An angle-dependent inverse-square term in three dimensions

(a) In polar coordinates in three dimensions, let K = −∇² + r² + V(θ)/r² with V = 2 − cos θ + (1/4) cos²θ (ħ²/2m = 1). Decide whether K is bounded below, and if so enclose its lowest energy E₀.
(b) As in (a), with V = 2 − 2 cos θ + (1/4) cos²θ.
(c) As in (a), with V = 2 − 9 cos θ + (1/4) cos²θ.

Bounds are rounded outwards (lower ones down, upper ones up). Gaps and percentages come from the rounded numbers as printed.

(a) Let Λ be the lowest level of the angular operator H = L² + V. The radial problem has Λ/r², so by Hardy's inequality K is bounded below if Λ > −1/4, and not if Λ < −1/4. The ground state of H has no node, so work among functions of θ alone. The angular Laplacian is Δψ = ψ″ + ψ′ cot θ, with weight sin θ. With c = cos θ ∈ [−1, 1], V = c²/4 − c + 2.

For real W(θ), integrating ‖ψ′ + Wψ‖² by parts gives H = A†A + U, with A = d/dθ + W and U = V + div W − W², where div W = W′ + W cot θ. As A†A ≥ 0, Λ ≥ inf U, and a number lies under U if the difference can be written with no negative term. With W = (bc + a) sin θ, U = b²c⁴ + 2abc³ + (a² − b² + 3b + 1/4)c² + (−2ab + 2a − 1)c − a² − b + 2, and inf U is largest near a = 0.450 and b = −0.118. For W = (9/20 − 19c/160) sin θ,
  div W = −57c²/160 + 9c/10 + 19/160 and W² = −361c⁴/25600 + 171c³/1600 − 4823c²/25600 − 171c/1600 + 81/400
  U = 361c⁴/25600 − 171c³/1600 + 2103c²/25600 + 11c/1600 + 1533/800
  U − 153/80 = (1 − c)[(289/38400)(c + 12/17)² + c²(6547/76800 − 361c/25600)] ≥ 0
so Λ ≥ 153/80 = 1.9125.

Take ψ = 1 + 7c/15, so that ψ′ = −(7/15) sin θ. Averaging over the normalized measure, ⟨cⁿ⁺²⟩/⟨cⁿ⟩ = (n + 1)/(n + 3) and odd moments vanish, so ⟨c²⟩ = 1/3 and ⟨c⁴⟩ = 1/5. Then
  norm = ⟨49c²/225 + 14c/15 + 1⟩ = 49/675 + 1 = 724/675
  kinetic = ⟨−49c²/225 + 49/225⟩ = −49/675 + 49/225 = 98/675
  potential = ⟨49c⁴/900 + 7c³/450 − 223c²/900 + 13c/15 + 2⟩ = 49/4500 − 223/2700 + 2 = 6508/3375
and Λ ≤ (98/675 + 6508/3375)/(724/675) = 3499/1810 < 1.9332.

So K is bounded below. Its Friedrichs extension has E₀ = 2(1 + √(Λ + 1/4)), which increases with Λ: E₀ ≥ 2(1 + √(173/80)) = 2 + √865/10 > 4.9410 and E₀ ≤ 2(1 + √(7903/3620)) = 2 + √7152215/905 < 4.9551.

So 4.9410 ≤ E₀ ≤ 4.9551, a gap of 0.28% of E₀ itself. Numerically (uncertified) E₀ ≈ 4.95460. On the same scale the lower bound misses it by 0.27%, and the upper by 0.010%.

(b) With c = cos θ ∈ [−1, 1], V = c²/4 − 2c + 2.

With W = (bc + a) sin θ, U = b²c⁴ + 2abc³ + (a² − b² + 3b + 1/4)c² + (−2ab + 2a − 2)c − a² − b + 2, and inf U is largest near a = 0.810 and b = −0.178. For W = (4/5 − c/6) sin θ,
  div W = −c²/2 + 8c/5 + 1/6 and W² = −c⁴/36 + 4c³/15 − 551c²/900 − 4c/15 + 16/25
  U = c⁴/36 − 4c³/15 + 163c²/450 − 2c/15 + 229/150
  U − 151/100 = (c − 1/4)²[(1 − c)(9/40 − c/36) + 47/5184] + (1/32400)(c − 65/8)² ≥ 0
so Λ ≥ 151/100 = 1.51.

Take ψ = 1 + 7c/8 + c²/4, so that ψ′ = (−c/2 − 7/8) sin θ. Averaging over the normalized measure, ⟨cⁿ⁺²⟩/⟨cⁿ⟩ = (n + 1)/(n + 3) and odd moments vanish, so ⟨c²⟩ = 1/3, ⟨c⁴⟩ = 1/5 and ⟨c⁶⟩ = 1/7. Then
  norm = ⟨c⁴/16 + 7c³/16 + 81c²/64 + 7c/4 + 1⟩ = 1/80 + 27/64 + 1 = 459/320
  kinetic = ⟨−c⁴/4 − 7c³/8 − 33c²/64 + 7c/8 + 49/64⟩ = −1/20 − 11/64 + 49/64 = 87/160
  potential = ⟨c⁶/64 − c⁵/64 − 111c⁴/256 − 39c³/32 − 23c²/32 + 3c/2 + 2⟩ = 1/448 − 111/1280 − 23/96 + 2 = 45049/26880
and Λ ≤ (87/160 + 45049/26880)/(459/320) = 59665/38556 < 1.54749.

So K is bounded below. Its Friedrichs extension has E₀ = 2(1 + √(Λ + 1/4)), which increases with Λ: E₀ ≥ 2(1 + √(44/25)) = 2 + 4√11/5 > 4.65329 and E₀ ≤ 2(1 + √(17326/9639)) < 4.68141.

So 4.65329 ≤ E₀ ≤ 4.68141, a gap of 0.60% of E₀ itself. Numerically (uncertified) E₀ ≈ 4.681157. On the same scale the lower bound misses it by 0.60%, and the upper by 0.0054%.

(c) With c = cos θ ∈ [−1, 1], V = c²/4 − 9c + 2.

With W = (bc + a) sin θ, U = b²c⁴ + 2abc³ + (a² − b² + 3b + 1/4)c² + (−2ab + 2a − 9)c − a² − b + 2, and inf U is largest near a = 2.26 and b = −0.457. For W = (9/4 − 9c/20) sin θ,
  div W = −27c²/20 + 9c/2 + 9/20 and W² = −81c⁴/400 + 81c³/40 − 243c²/50 − 81c/40 + 81/16
  U = 81c⁴/400 − 81c³/40 + 94c²/25 − 99c/40 − 209/80
  U + 789/250 = (c − 7/12)²[(1 − c)(1269/800 − 81c/400) + 3/1280] + (1/64)(c − 83/200)² + 59/240000 ≥ 0
so Λ ≥ −789/250 = −3.156.

Take ψ = 1 + 3c + 2c², so that ψ′ = (−4c − 3) sin θ. Averaging over the normalized measure, ⟨cⁿ⁺²⟩/⟨cⁿ⟩ = (n + 1)/(n + 3) and odd moments vanish, so ⟨c²⟩ = 1/3, ⟨c⁴⟩ = 1/5 and ⟨c⁶⟩ = 1/7. Then
  norm = ⟨4c⁴ + 12c³ + 13c² + 6c + 1⟩ = 4/5 + 13/3 + 1 = 92/15
  kinetic = ⟨−16c⁴ − 24c³ + 7c² + 24c + 9⟩ = −16/5 + 7/3 + 9 = 122/15
  potential = ⟨c⁶ − 33c⁵ − 387c⁴/4 − 183c³/2 − 111c²/4 + 3c + 2⟩ = 1/7 − 387/20 − 37/4 + 2 = −926/35
and Λ ≤ (122/15 − 926/35)/(92/15) = −481/161 < −2.987.

So −3.156 ≤ Λ ≤ −2.987, a gap of 5.9% of Λ's distance from the Hardy limit (2.87). Numerically (uncertified) Λ ≈ −3.1185. On the same scale the lower bound misses it by 1.3%, and the upper by 4.6%. As Λ < −1/4, K is unbounded below: shrinking a state sends its energy to −∞.